Hydrogen at the focus of a hard spheroid

Let r₁ and r₂ be the distances from z = −0.5 and z = 0.5 on the axis. An electron is kept to r₁ + r₂ < 1.5, with ψ = 0 on the boundary and H = −½∇² − 1/r₂, in atomic units. Enclose E, the lowest level with L_z = 2, in the 3D continuum.

Bounds are rounded outwards (lower ones down, upper ones up), as are the least and greatest ratios before they are added. Gaps come from the printed numbers.

Removing the wall gives E ≥ −1/18. The ball of radius 0.25 about the nucleus fits inside, so a local-energy bound in it gives E ≤ 259.2. The ball of radius 1.25 contains the cavity, so a local-energy bound in it gives E ≥ 9.31498.

With ξ, η = (r₁ ± r₂) and ψ = (x + iy)² f(ξ)g(η), 2r₁r₂(H − ε)ψ/ψ = α(ξ) + β(η), where
  αf = (1 − ξ²)f″ − 6ξf′ − (½εξ² + ξ)f,
  βg = (η² − 1)g″ + 6ηg′ + (½εη² − η)g.
For positive f and g that vanish at the wall, min α + min β ≥ 0 proves E ≥ ε, and max α + max β ≤ 0 proves E ≤ ε, since (H − ε)ψ/ψ then has one sign (Barta). Put ξ = 1 + ½t in f and η = 1 − 2t in g, with derivatives in t from now on. When a quotient's numerator and denominator are expanded in t^j(1 − t)^(n − j), it is a weighted mean of the ratios of their coefficients.

At ε = 44:
  αf = −(4t + t²)f″ − (12 + 6t)f′ − (23 + 22.5t + 5.5t²)f, and a finite α needs f″(1) = −(18/5)f′(1),
  f = (1 − t)(18 − 17t + 4t²) = 18 − 35t + 21t² − 4t³,
  α = (6 − 56t + 95.5t² + 3.5t³ − 22t⁴)/(18 − 17t + 4t²),
  with ratios 6/18 ≈ 0.333, −32/55 ≈ −0.582, −36.5/61 ≈ −0.598, 50.5/29 ≈ 1.741, 27/5 ≈ 5.400.
  βg = −(t − t²)g″ − (3 − 6t)g′ + (21 − 86t + 88t²)g,
  g = 1 + 6t + 8t² − 16t³ − 10t⁴ + 6t⁵ + 13t⁶ − 7t⁷,
  β = (3 + 12t + 92t² − 640t³ + 1300t⁴ − 746t⁵ + 176t⁶ − 1325t⁷ + 1746t⁸ − 616t⁹)/(1 + 6t + 8t² − 16t³ − 10t⁴ + 6t⁵ + 13t⁶ − 7t⁷),
  with ratios 3/1 ≈ 3.000, 39/15 ≈ 2.600, 296/92 ≈ 3.217, 592/292 ≈ 2.027, 442/524 ≈ 0.844, 592/542 ≈ 1.092, 1536/317 ≈ 4.845, 503/100 ≈ 5.030, 67/16 ≈ 4.188, 2/1 ≈ 2.000.
Since −0.60 + 0.84 > 0, E ≥ 44.

At ε = 52:
  αf = −(4t + t²)f″ − (12 + 6t)f′ − (27 + 26.5t + 6.5t²)f,
  f = (1 − t)(34 − 25t − 6t² + 9t³ − 2t⁴) = 34 − 59t + 19t² + 15t³ − 11t⁴ + 2t⁵,
  α = (−210 + 228t − 108.5t² + 62.5t³ − 45.5t⁴ − 5.5t⁵ + 13t⁶)/(34 − 25t − 6t² + 9t³ − 2t⁴),
  with ratios −210/34 ≈ −6.176, −1032/179 ≈ −5.765, −2118.5/379 ≈ −5.590, −2291.5/415 ≈ −5.522, −1379/249 ≈ −5.538, −463/78 ≈ −5.936, −66/10 ≈ −6.600.
  βg = −(t − t²)g″ − (3 − 6t)g′ + (25 − 102t + 104t²)g,
  g = 1 + 8t + 14t² − 7t³ − 89t⁴ + 112t⁵ − 39t⁶ + t⁷,
  β = (1 + 34t − 61t² + 1197t³ − 7179t⁴ + 18622t⁵ − 24292t⁶ + 15735t⁷ − 4158t⁸ + 104t⁹)/(1 + 8t + 14t² − 7t³ − 89t⁴ + 112t⁵ − 39t⁶ + t⁷),
  with ratios 1/1 ≈ 1.000, 43/17 ≈ 2.529, 247/114 ≈ 2.167, 1806/399 ≈ 4.526, 752/737 ≈ 1.020, 1053/738 ≈ 1.427, 2199/401 ≈ 5.484, 463/115 ≈ 4.026, 65/17 ≈ 3.824, 3/1 ≈ 3.000.
Since −5.52 + 5.49 < 0, E ≤ 52.

Polynomials fitted to flatten α and β do better, and are checked exactly. Numerical solutions guide the fits and each ε. The ranges are taken at ε ≈ E, and gaps are relative to the rise 47.9 above the free level.
degree | range of α | range of β | lower | upper | relative gap | seconds
2 | 30 | 8.6 | 33 | 96 | 1.3 | 0.2
3 | 1.8 | 7.8 | 42 | 70 | 0.58 | 0.2
4 | 0.79 | 1.6 | 46.3 | 50.2 | 0.081 | 0.2
6 | 0.0057 | 0.16 | 47.75 | 48.00 | 0.0052 | 0.1
8 | 2.5e-5 | 0.010 | 47.859 | 47.875 | 3.3e-4 | 0.2
11 | 2.3e-9 | 2.5e-4 | 47.86659 | 47.86696 | 7.7e-6 | 0.2
15 | 1.0e-13 | 1.5e-7 | 47.86677339 | 47.86677363 | 5.0e-9 | 0.3
20 | 1.0e-13 | 1.5e-12 | 47.866773508709 | 47.866773508721 | 2.5e-13 | 0.4
α and β approach the separation constants −2.645 and 2.645 (uncertified).

Scaling the wall and both foci together:
focus's z | lower | upper
0.35 | 98.766078 | 98.766080
0.45 | 59.312659 | 59.312661
0.5 | 47.866773 | 47.866774
0.7 | 24.060206 | 24.060207